Replacing the long-range repulsion in resorcinol by a short-range lower bound

The molecule is C₆H₆O₂, with the SMILES Oc1cccc(O)c1. Its eight heavy atoms, numbered in that order, have one π orbital each, and the eight bonds are 1–2–…–7, 2–8 and 6–8. The Hamiltonian is H = −t Σ hᵢⱼ + Σ εᵢnᵢ + U Σ nᵢ↑nᵢ↓ + Σ Vᵢⱼ(nᵢ − zᵢ)(nⱼ − zⱼ), where hᵢⱼ = Σσ (c†ᵢσ cⱼσ + h.c.) hops along a bond. Here t = 2.4 eV and U = 11.13 eV. The site energy εᵢ is −12 eV on oxygens 1 and 7, and 0 elsewhere. The core charge zᵢ is 2 on atoms 1 and 7, and 1 elsewhere. The geometry is idealized as flat, with bonds of 1.4 Å, regular rings and radial bonds from the rings. The last sum has each pair of atoms once. At r Å apart, Vᵢⱼ is the Mataga–Nishimoto form U/(1 + Ur/14.4) rounded to 0.01 eV, which at the shortest distances gives 5.35 eV at 1.40 Å, 3.87 eV at 2.425 Å and 3.52 eV at 2.80 Å.

E₀ is the lowest energy of this finite Pariser–Parr–Pople model with 10 π electrons. How much of the repulsion can a short-range model keep, while staying below it as an operator?

Bounds are rounded outwards (lower ones down, upper ones up), and the uniform repulsion W is rounded down. Errors come from the printed numbers.

Up to one-body terms the repulsion is ½Σᵢⱼ Vᵢⱼnᵢnⱼ, with Vᵢᵢ = U. Its rows for inequivalent atoms are:
atom 1: 11.13, 5.35, 3.87, 2.88, 2.62, 2.88, 2.34, 3.87
atom 2: 5.35, 11.13, 5.35, 3.87, 3.52, 3.87, 2.88, 5.35
atom 3: 3.87, 5.35, 11.13, 5.35, 3.87, 3.52, 2.62, 3.87
atom 4: 2.88, 3.87, 5.35, 11.13, 5.35, 3.87, 2.88, 3.52
atom 8: 3.87, 5.35, 3.87, 3.52, 3.87, 5.35, 3.87, 11.13

Put xᵢ = nᵢ − ρᵢ, with ρ = (1.92, 0.99, 1.05, 1.01, 1.05, 0.99, 1.92, 1.07) rounded from the symmetry-averaged density of H's numerical ground state, so that Σxᵢ = 0; all eigenvalues below are on such neutral vectors. If V − W is positive semidefinite on them, dropping ½x·(V − W)x can only lower the energy. This is Onsager's argument, and it leaves the repulsion W and a one-body potential. The simpler model's ground state, tried in the full H, also gives an upper bound. A uniform on-site W can be as large as V's least eigenvalue, 4.592 eV, whose charge pattern is (0.09, −0.47, 0.36, −0.36, 0.36, −0.47, 0.09, 0.39). With W = 4.59 eV, the dropped term's mean in H's numerical ground state is spread over V's eigenvectors as follows.

eigenvalue v | ⟨x²⟩ along it | ½(v − 4.59)⟨x²⟩
4.592 | 0.6377 | 0.001
5.060 | 0.4226 | 0.099
5.339 | 0.4562 | 0.171
6.618 | 0.2233 | 0.226
6.994 | 0.1657 | 0.199
9.885 | 0.1564 | 0.414
11.632 | 0.1157 | 0.407

A small semidefinite program then chooses, for each of three ranges, a W that is positive semidefinite on neutral vectors and makes that mean nearly least, and V − W ⪰ 0 is checked exactly after rounding. The table has one entry of each symmetry class where some W isn't 0.

atom or pair | V | W on-site | W up to one bond | W up to two bonds
1 | 11.13 | 6.98 | 7.05 | 8.78
2 | 11.13 | 3.85 | 6.36 | 7.37
3 | 11.13 | 5.41 | 6.36 | 7.82
4 | 11.13 | 3.89 | 6.71 | 7.32
8 | 11.13 | 5.43 | 6.48 | 7.88
1–2 | 5.35 | 0 | 1.22 | 2.47
2–3 | 5.35 | 0 | 0.93 | 1.83
2–8 | 5.35 | 0 | 1.04 | 1.85
3–4 | 5.35 | 0 | 1.08 | 1.80
1–3 | 3.87 | 0 | 0 | 1.25
1–8 | 3.87 | 0 | 0 | 1.22
2–4 | 3.87 | 0 | 0 | 0.10
2–6 | 3.87 | 0 | 0 | 0.12
3–5 | 3.87 | 0 | 0 | 0.57
3–8 | 3.87 | 0 | 0 | 0.60

Each interacting model's energy is certified by Cholesky factorization in every spin sector, in about 0.9 s. The best determinant found, which breaks spin symmetry with |n↑ − n↓| up to 0.27, gives −37.456 eV, which is 1.449 eV above the last row's upper bound. Errors are measured from that bound, as shares of this correlation energy.

W | largest eigenvalue of V − W | dropped term's mean in H's state | Σ⟨nᵢ↑nᵢ↓⟩ in the simpler model | E₀ ≥ | E₀ ≤ | lower bound's error
none (Hartree) | 11.63 | 6.515 | 3.32 | −47.311 | −36.841 | 580%
uniform on-site | 7.04 | 1.517 | 3.03 | −40.602 | −38.701 | 117%
on-site | 6.31 | 1.305 | 3.04 | −40.355 | −38.739 | 100%
up to one bond | 3.54 | 0.461 | 2.97 | −39.387 | −38.884 | 33%
up to two bonds | 0.55 | 0.036 | 2.94 | −38.943 | −38.905 | 2.6%
all of V | 0.00 | 0.000 | 2.94 | −38.906 | −38.905 | –

Cutting V off in the fluctuations x, while keeping the one-body potential, isn't safe. Taking U alone or U and the bonds' Vᵢⱼ as W leaves least eigenvalues of −6.54 and −7.71 eV in V − W, and gives energies of about −34.569 and −39.059 eV, the first of which is above E₀.